A one-dimensional cluster A₂BC with contact forces

The real line holds two bosons A of mass 1, one particle B of mass 1 and one particle C of mass 5. H = Σpᵢ²/2mᵢ + Σgᵢⱼδ(xᵢ − xⱼ) over six pairs (ħ = 1), where g(AA) = 0, g(AB) = −3, g(AC) = −1 and g(BC) = 1. Is A₂BC stable, and where is the bottom E of its spectrum?

Decimal bounds, including those on the margin of stability, are rounded outwards (lower ones down, upper ones up). Percentages come from the printed bounds.

A pair of reduced mass μ has the cusp exp(−κ|x|), with κ = −μg: κ(AA) = 0 × 1/2 = 0, κ(AB) = 3 × 1/2 = 3/2, κ(AC) = 1 × 5/6 = 5/6 and κ(BC) = −1 × 5/6 = −5/6. So AB is bound at −½ × 3/2 × 3 = −9/4 and AC is bound at −½ × 5/6 × 1 = −5/12.

Hall–Post: the internal kinetic energy is the sum of the pairs' relative ones with weights (mᵢ + mⱼ)/8, and each weight divides that pair's energy. Dropping the BC repulsion leaves E ≥ −2 × (9/4)/(1/4) − 2 × (5/12)/(3/4) = −172/9 ≥ −19.1112.

Barta: E is at least the least Hψ/ψ of any positive ψ. The product ψ of the six cusps cancels every δ, and decays in each gap at the rate a = Σκ of the pairs spanning it. With vᵢ = −∂ᵢ ln ψ/mᵢ, the six orderings up to reflection have
ordering | a | v | Hψ/ψ = −Σ½mv² | probability
AABC | 7/3, 14/3, 5/6 | −7/3, −7/3, 23/6, 1/6 | −49/18 − 49/18 − 529/72 − 5/72 = −463/36 | 13/132
AACB | 7/3, 14/3, 13/6 | −7/3, −7/3, 1/2, 13/6 | −49/18 − 49/18 − 5/8 − 169/72 = −101/12 | 5/132
ABAC | 7/3, 3/2, 5/6 | −7/3, 5/6, 2/3, 1/6 | −49/18 − 25/72 − 2/9 − 5/72 = −121/36 | 91/297
ABCA | 7/3, 3/2, 7/3 | −7/3, 5/6, −1/6, 7/3 | −49/18 − 25/72 − 5/72 − 49/18 = −211/36 | 65/594
ACAB | 7/3, 3/2, 13/6 | −7/3, 1/6, −2/3, 13/6 | −49/18 − 5/72 − 2/9 − 169/72 = −193/36 | 35/297
BAAC | 13/6, 3/2, 5/6 | −13/6, 2/3, 2/3, 1/6 | −169/72 − 2/9 − 2/9 − 5/72 = −103/36 | 98/297
The least value, in AABC, proves E ≥ −463/36 ≥ −12.8612. The probabilities go as 1/Πa, and averaging gives E ≤ −5741/1188 ≤ −4.8324.

The v need not be a gradient. Squaring ∂ᵢ + mᵢvᵢ proves E ≥ −max Σ½mv² whenever the separation speeds of two neighbours, before and after their exchange, add up to at least −2g: 0 for AA, 6 for AB, 2 for AC and −2 for BC. The optimum rounds to this, with v reversed and negated in mirror images.
ordering | v | Σ½mv²
AABC | −1.5, −1.5, 2.63, 0.07 | 5.7207
AACB | −2.05, −2.05, 0.59, 1.15 | 5.734
ABAC | −2.92, −0.69, 1.18, 0.48 | 5.77345
ABCA | −2.12, 0.77, −0.23, 2.47 | 5.72635
ACAB | −2.18, 0.05, −0.59, 2.52 | 5.7317
BAAC | −3.16, 0.61, 0.61, 0.38 | 5.7259
In AABC, for instance, AA has 2 × 0 = 0, AB has 4.13 + 1.87 = 6 with ABAC and BC has −2.56 + 0.56 = −2 with AACB. Hence E ≥ −5.77345.

For an upper bound, let the rate in a gap depend freely on the two groups that it separates: a = 2.3 for A–ABC, 2.7 for B–A₂C, 1.4 for C–A₂B, 4.1 for A₂–BC and 2.2 for AB–AC.
ordering | probability, rounded to sum to 1 | v | Σ½mv² | contacts Σga
AABC | 0.1414 | −2.3, −1.8, 2.7, 0.28 | 8.106 | −12.3 + 1.4 = −10.9
AACB | 0.0733 | −2.3, −1.8, 0.28, 2.7 | 8.106 | −4.1 + 2.7 = −1.4
ABAC | 0.2636 | −2.3, 0.1, 0.8, 0.28 | 3.166 | −6.9 − 6.6 − 1.4 = −14.9
ABCA | 0.1605 | −2.3, 0.1, −0.02, 2.3 | 5.296 | −6.9 + 2.2 − 2.3 = −7
ACAB | 0.1367 | −2.3, 0.02, −0.5, 2.7 | 6.416 | −2.3 − 2.2 − 8.1 = −12.6
BAAC | 0.2245 | −2.7, 0.5, 0.8, 0.28 | 4.286 | −8.1 − 1.4 = −9.5
The unrounded entries give E ≤ −5.2855, and sums of 3, 8 and 24 such functions, with identical particles told apart and then symmetrized, give −5.3469, −5.3947 and −5.4175 (0.85 s).

Against E ≤ −5.4175, relative gaps are 253% for Hall–Post, 137% for Barta and 5.9% for the unrounded v, whose bound is −5.7353 (8 ms). Dropping the BC repulsion lowers that to −6.471. Uncertified, the optimum's multipliers (and the trial state) give probability 0.189 (0.243) to ABAC, 0.174 (0.197) to BAAC and 0.184 (0.159) to ABCA, the trial state's three likeliest orderings, while ⟨δ⟩ is 0.93 (0.98) for AA, 1.62 (1.57) for AB, 1.09 (1.03) for AC and 0.41 (0.69) for BC.

The same bound on the fragments gives thresholds of at least −4.8231 for C + A₂B, −8/3 for AB + AC, at least −2.5622 for A + ABC, at least −0.8393 for B + A₂C and 0 for A₂ + BC. So A₂BC is stable, by at least 0.5944, or about 11% of |E|.